Exactly solvable pieces for the spin-3/2 Heisenberg model on a bond-depleted simple cubic lattice, J = (1, 1, 1/4)

Spins 3/2 sit on an infinite simple cubic lattice with 1/6 of its bonds removed. Its 3D cell has eight sites (A1 to A8), and A6(0,0,1) is A6 shifted by (0,0,1) cells. Each cell's 20 bonds form three symmetry classes:
class 1, J₁ = 1: A1–A2, A3–A6, A4–A8, A5–A7 (making dimers)
class 2, J₂ = 1: A1–A3, A1–A5, A2–A6, A2–A7, A3–A4, A4–A5, A6–A8, A7–A8 (making squares)
class 3, J₃ = 1/4: A1–A6(0,0,1), A1–A7(−1,−1,0), A2–A3(1,0,1), A2–A5(0,−1,0), A3–A8(−1,−1,0), A4–A6(0,1,0), A4–A7(−1,0,−1), A5–A8(0,0,1) (making squares)
H = Σ J Sᵢ·Sⱼ counts each bond once, with ħ = 1. Bound the ground-state energy per site, e.

Decimal bounds are rounded outwards (lower ones down, upper ones up). Gaps and percentages come from the printed numbers.

Let cₖ be the mean of ⟨S·S⟩ over class k. The classes have 1/2, 1 and 1 bonds per site, so e = (1/2)c₁ + c₂ + (1/4)c₃. An operator inequality on a small piece, averaged over its symmetry copies, constrains c₁, c₂ and c₃ in any state. Minimizing e under such constraints gives a lower bound. A piece's sites are numbered as listed, and a sum of spins shares its letter with its quantum number.

Single bonds allow −15/4 ≤ c₁, c₂, c₃ ≤ 9/4, so e ≥ −105/16, with the optimum c = (−15/4, −15/4, −15/4).

Stars.
(a) On the three-arm star {A1, A2, A3, A5}, K = S₂+S₃+S₄ and T = S₁+K give S₁·K = (1/2)T(T+1) − (1/2)K(K+1) − 15/8, with minimum −33/4 at (K, T) = (9/2, 3) (next −27/4 at (7/2, 2), then −21/4 at (5/2, 1)). Its bonds 1–2 (class 1) and 1–3, 1–4 (class 2) give c₁ + 2c₂ ≥ −33/4, which the last optimum's −45/4 violates.
(b) On the four-arm star {A1, A2, A3, A5, A6(0,0,1)}, K = S₂+S₃+S₄+S₅ and T = S₁+K give S₁·K = (1/2)T(T+1) − (1/2)K(K+1) − 15/8, with minimum −21/2 at (K, T) = (6, 9/2) (next −9 at (5, 7/2), then −15/2 at (4, 5/2)). Its bonds 1–2 (class 1), 1–3, 1–4 (class 2) and 1–5 (class 3) give c₁ + 2c₂ + c₃ ≥ −21/2, which the last optimum's −15 violates.
By (a) and (b), e = (1/4)(c₁ + 2c₂) + (1/4)(c₁ + 2c₂ + c₃) ≥ −33/16 − 21/8 = −75/16, now at c = (−9/4, −3, −9/4).

Complete multipartite pieces.
(c) On the square {A1, A4, A3, A5} (opposite corners first), K = S₁+S₂, L = S₃+S₄ and T = K+L give K·L = (1/2)T(T+1) − (1/2)L(L+1) − (1/2)K(K+1), with minimum −12 at (K, L, T) = (3, 3, 0) (next −11 at (3, 3, 1)). Its four bonds of class 2 give 4c₂ ≥ −12, which the last optimum's −12 just meets.
They gain nothing, as c = (−9/4, −3, −9/4) still satisfies all 4 inequalities kept for these pieces. The others aren't listed here.

Trial states give upper bounds.
Put A2, A3, A5 and A8 down and A1, A4, A6 and A7 up, reversing with each step along the second or third axis. Then 4 of 4, 8 of 8 and 8 of 8 bonds are antiparallel, so c = (−9/4, −9/4, −9/4) and e ≤ −63/16 = −3.9375.
On each antiparallel bond of class 1 or 2, with i up and j down, now apply exp(−2iθ SˣᵢSʸⱼ), and write s = sin θ, u = cos θ. These gates commute, and a partner of spin S shortens a site's mean spin by u^(2S). Summing 2S over a site's partners gives m = 9. With g = uᵐ⁻¹, a gated bond's ⟨S·S⟩ is multiplied by gᵢgⱼ + s(gᵢ + gⱼ), and any other's by u^(2S) for each partner that its ends don't share:
  c₁ = −(9/4)u¹⁶ − (9/2)su⁸
  c₂ = −(9/4)u¹⁶ − (9/2)su⁸
  c₃ = −(9/4)u¹⁸
At s = 0.1, c ≈ (−2.50844, −2.50844, −2.05541) and e ≤ −4.2765.
Or isolate the squares {A1, A6, A2, A3} and {A4, A7, A5, A8}, repeated in every cell. Rotation-averaged ground states make all other bonds vanish. On {A1, A6, A2, A3}, the levels are those of (c). So e ≤ (−2 × 12)/8 = −3.

Each row keeps the pieces above it, except in the last column. Gaps run from the exact fractions above to the −4.2765 of the gated state, relative to its magnitude.
pieces added | inequalities kept for these pieces (the strongest for each left side) | e ≥ | gap | e ≥ from these and single bonds
single bonds | 6 | −6.5625 | 53% | −6.5625
stars | 13 | −4.6875 | 9.6% | −4.6875
complete multipartite pieces | 4 | −4.6875 | 9.6% | −5.2500
The last column also rests on:
  2c₁ + 2c₂ ≥ −12, from equal weights on the square {A1, A6, A2, A3} (opposite corners first)
  2c₂ + 2c₃ ≥ −12, from equal weights on the square {A1, A8(0,0,1), A5, A6(0,0,1)} (opposite corners first)
  for complete multipartite pieces, e = (1/16)(4c₂) + (1/4)(2c₁ + 2c₂) + (1/8)(2c₂ + 2c₃) ≥ −3/4 − 3 − 3/2 = −21/4
Of the inequalities kept in all rows together, twelve aren't printed above, as no bound in the table needs them.

So −4.6875 ≤ e ≤ −4.2765. The gated state leaves slack 0.7247 in (a) and 0.9193 in (b). Multiplied by 1/4 and 1/4, that is 44% and 56% of the gap of 0.4110. With e ≤ −4.2765, single bonds and the lettered inequalities force c₁ ≤ −0.678; −3.000 ≤ c₂ ≤ −1.464; c₃ ≤ −0.606.

Varying J₃ alone also uses:
  c₁ + 2c₃ ≥ −33/4, from equal weights on the three-arm star {A1, A2, A6(0,0,1), A7(−1,−1,0)}
  2c₂ + 2c₃ ≥ −21/2, from equal weights on the four-arm star {A1, A3, A5, A6(0,0,1), A7(−1,−1,0)}
  c₁ + 2c₂ + 2c₃ ≥ −51/4, from equal weights on the five-arm star {A1, A2, A3, A5, A6(0,0,1), A7(−1,−1,0)}
The bound is then a broken line:
J₃ | optimal c | e ≥
0 to 1 | (−15/4, −9/4, −9/4) | −33/8 − (9/4)J₃
1 to 2 | (−9/4, −9/4, −3) | −27/8 − 3J₃